Four protons and five neutrons in the 0h11/2 shell with J = 0 and J = 2 pairing: bounds on the lowest I = 35/2, T = 1/2 level

Four protons and five neutrons occupy one j = 11/2 orbit, a finite basis of 24 states. In MeV,
H = −n₀ − 0.25 n₂,
where n_J counts the pairs of angular momentum J = 0, …, 11 (isospin 1 for even J, 0 for odd). Bound E, the lowest of the 265 levels with total spin I = 35/2 and isospin T = 1/2.

Bounds are rounded outwards (lower ones down, upper ones up), and the certificate's collected terms down. Gaps and percentages come from the printed numbers.

⟨H⟩ depends only on the mean n_J ≥ 0, so minimizing it under any conditions that every state obeys bounds E from below. There are 9·8/2 = 36 pairs, so E ≥ 36·(−1) = −36. Written as a sum over pairs, T² fixes Y = n₀ + n₂ + n₄ + n₆ + n₈ + n₁₀ at T(T + 1)/2 + 3·9·7/8 = 24. Likewise I² fixes X = 2 n₁ + 6 n₂ + 12 n₃ + 20 n₄ + 30 n₅ + 42 n₆ + 56 n₇ + 72 n₈ + 90 n₉ + 110 n₁₀ + 132 n₁₁ at I(I + 1) + 9·7·j(j + 1) = 1295/4 + 9009/4 = 2576. These sum rules give −14.99, at n₀ = 824/55, n₁₀ = 496/55 and n₁₁ = 12.

The square of the rank-k multipole operator (k = 2, …, 11) can't be negative. Recoupled into pairs, it is G_k = 9 + 2 Σ R_k(J) n_J ≥ 0, with R_k(J) = −12(−1)^J{11/2 11/2 J; 11/2 11/2 k} (a 6j symbol). The isovector one (k ≥ 1) is G′_k = 27 + 2 (Σ_(J even) − 3 Σ_(J odd)) R_k(J) n_J ≥ 0. The SO(5) quasi-spin Casimir gives n₀ = [(9 − v)(21 − v)/4 + t(t + 1) − 3/4]/12 at seniority v and reduced isospin t. State counting allows (v, t) = (5, 5/2), (5, 3/2), (5, 1/2), (7, 3/2), (7, 1/2) and (9, 1/2), with n₀ = 2, 19/12, 4/3, 5/6, 7/12 and 0, so n₀ ≤ 2.

Of these 22 inequalities the minimum violates twelve. Each step imposes the violated one that raises the bound most. Only the closest runners-up are named, and bounds come from the unrounded minima.
1. Imposing n₀ ≤ 2 gives E ≥ −5.44, at n₀ = 2, n₂ = 357/26, n₁₀ = 215/26 and n₁₁ = 12. In its place, G₅ (which was −25) would give −8.75, G₁₁ (which was −21) would give −8.88 and G₇ (which was −22) would give −9.52.
2. G′₁ = 27 − (286 n₀ − 834 n₁ + 262 n₂ − 714 n₃ + 206 n₄ − 498 n₅ + 118 n₆ − 186 n₇ − 2 n₈ + 222 n₉ − 154 n₁₀ + 726 n₁₁)/143 is −54.2 there. Imposing G′₁ ≥ 0 gives E ≥ −4.27, at n₀ = 2, n₁ ≈ 3.725, n₂ ≈ 9.075, n₁₀ ≈ 12.925 and n₁₁ ≈ 8.275. In its place, G₁₁ (which was −12) would give −4.31, G₃ (which was −8.0) would give −4.75 and G′₃ (which was −25) would give −4.89.
3. G₃ = 9 − (6006 n₀ + 4998 n₁ + 3198 n₂ + 1006 n₃ − 1058 n₄ − 2450 n₅ − 2730 n₆ − 1722 n₇ + 294 n₈ + 2358 n₉ + 2574 n₁₀ − 2178 n₁₁)/3003 is −15.9 there. Imposing G₃ ≥ 0 gives E ≥ −3.71, at n₀ = 2, n₂ ≈ 6.80, n₅ ≈ 4.75, n₆ ≈ 3.47, n₁₀ ≈ 11.72 and n₁₁ ≈ 7.25. In its place, G₅ (which was −6.6) would give no gain.
4. G′₃ = 27 − (6006 n₀ − 14994 n₁ + 3198 n₂ − 3018 n₃ − 1058 n₄ + 7350 n₅ − 2730 n₆ + 5166 n₇ + 294 n₈ − 7074 n₉ + 2574 n₁₀ + 6534 n₁₁)/3003 is −18.5 there. Imposing G′₃ ≥ 0 gives E ≥ −3.31, at n₀ = 2, n₁ ≈ 1.85, n₂ ≈ 5.21, n₅ ≈ 2.39, n₆ ≈ 5.91, n₁₀ ≈ 10.88 and n₁₁ ≈ 7.76. In its place, G₁₁ (which was −2.7) would give −3.47.
5. G₅ = 9 − (14586 n₀ + 8466 n₁ − 102 n₂ − 5950 n₃ − 5695 n₄ − 307 n₅ + 4953 n₆ + 4269 n₇ − 2445 n₈ − 5625 n₉ + 4851 n₁₀ − 1089 n₁₁)/7293 is −7.07 there. Imposing G₅ ≥ 0 gives E ≥ −3.27, at n₀ = 2, n₂ ≈ 5.07, n₃ ≈ 3.97, n₅ ≈ 0.0754, n₆ ≈ 5.11, n₈ ≈ 1.83, n₁₀ ≈ 9.99 and n₁₁ ≈ 7.95. In its place, G′₂ (which was −3.6) would give no gain.
6. G′₂ = 27 + (10010 n₀ − 27510 n₁ + 7562 n₂ − 15990 n₃ + 2690 n₄ + 210 n₅ − 2590 n₆ + 13314 n₇ − 5110 n₈ + 12090 n₉ − 550 n₁₀ − 18150 n₁₁)/5005 is −8.5 there. Imposing G′₂ ≥ 0 gives E ≥ −3.26, at n₀ = 2, n₂ ≈ 5.0381, n₃ ≈ 2.7657, n₅ ≈ 1.1191, n₆ ≈ 4.9449, n₈ ≈ 2.1998, n₉ ≈ 0.90851, n₁₀ ≈ 9.8172 and n₁₁ ≈ 7.2067.
Now all 22 hold. For a certificate, subtract the conditions with rounded multipliers, collect terms, and give all 36 pairs the lowest coefficient:
H ≥ H − 0.6075 (2 − n₀) − 0.02104 G′₁ − 0.0717 G₃ − 0.02002 G′₃ − 0.02129 G₅ − 0.0008474 G′₂ − 0.01119 (Y − 24) − 0.001784 (X − 2576)
≥ 1.6807 − 0.1373 n₀ − 0.0776 n₁ − 0.1373 n₂ − 0.1373 n₃ − 0.0660 n₄ − 0.1373 n₅ − 0.1373 n₆ − 0.1238 n₇ − 0.1373 n₈ − 0.1373 n₉ − 0.1373 n₁₀ − 0.1373 n₁₁
≥ 1.6807 − 36·0.1373 ≥ −3.27. The unrounded certificate, which isn't printed, proves the stronger −3.26.
Leaving out one group at a time, the linear program falls to −4.28 without seniority, to −4.27 without the odd-rank G_k and to −3.67 without the G′_k, and can spare the even-rank G_k.

Trial states in this sector bound E from above. One of greatest G₂, with n_J ≈ 0.64, 0.61, 3.09, 1.30, 3.85, 1.13, 3.50, 1.20, 3.92, 1.92, 9.01, 5.84, gives E ≤ −1.41. The best I = 35/2, T = 1/2 vector in 2,309 determinants (0.1 s), with n_J ≈ 1.98, 0.34, 1.01, 1.23, 1.70, 1.88, 3.74, 2.29, 6.37, 2.84, 9.20, 3.43, gives E ≤ −2.23. The best vector's excess of 1.04 MeV over −3.27 comes from the certificate's terms (multiplier times value in the unrounded state), led by 0.02104·21.5 for G′₁ (43%), 0.02002·11.1 for G′₃ (21%), 0.0713·1.70 for n₄ (12%), 0.0717·1.57 for G₃ (11%) and 0.02129·1.92 for G₅ (4%).

For O of the form a†a†a† (T1) or a†a†a (T2), the three-body terms of O†O + OO† ≥ 0 cancel, which leaves 61 matrix conditions on the n_J, of size ≤ 12. Step 6 violates 25, above all T2 at rank 5/2 and isospin 1/2. That one implies −45 n₀ − 19 n₁ − 25 n₂ + 26 n₃ + 73 n₄ + 11 n₅ − 5 n₆ + 16 n₇ + 21 n₈ + 23 n₉ − 27 n₁₀ + 19 n₁₁ ≥ 0, where step 6 has −218, and this cut alone gives −3.15. With all 61, a minimum (uncertified) has n_J ≈ 2.00, 0.53, 3.08, 1.01, 0.78, 0.85, 3.36, 1.99, 7.76, 2.07, 7.03, 5.55.
conditions | E ≥ | gap | time
sum rules | −14.99 | 905% | <1 ms
linear program | −3.26 | 73% | 5 ms
+ T1 | −3.20 | 69% | 50 ms
+ T2 | −2.77 | 38% | 0.1 s
Gaps to the upper bound are shares of the 1.41 MeV of binding below −0.82, the mean energy of all T = 1/2 states. So −2.77 ≤ E ≤ −2.23 MeV, with the lower bound from the T2 row, whose own certificate isn't printed.

Nearby spins have these numbers of levels, two lower bounds and upper bound.
I | levels | linear program | + T1, T2 | E ≤
27/2 | 448 | −3.79 | −3.31 | −2.89
29/2 | 403 | −3.59 | −3.10 | −2.67
31/2 | 359 | −3.54 | −3.05 | −2.64
33/2 | 308 | −3.07 | −2.55 | −2.12
35/2 | 265 | −3.26 | −2.77 | −2.23
37/2 | 221 | −2.95 | −2.43 | −1.91
39/2 | 181 | −2.88 | −2.37 | −1.89
41/2 | 145 | −2.80 | −2.31 | −1.87
A further trial vector, of unrestricted spin, puts the lowest T = 1/2 level at or below −3.75. Run on all 34 possible spins, listed or not, the linear program leaves I = 1/2, 3/2, 5/2, 7/2, 9/2, 11/2, 13/2, 15/2, 17/2, 19/2, 21/2, 23/2 or 27/2 for it, the least bound among the rest being −3.68 at I = 25/2. Adding T1 and T2 proves that I = 11/2, the least bound among the rest being −3.68 at I = 25/2, where only the linear program was run.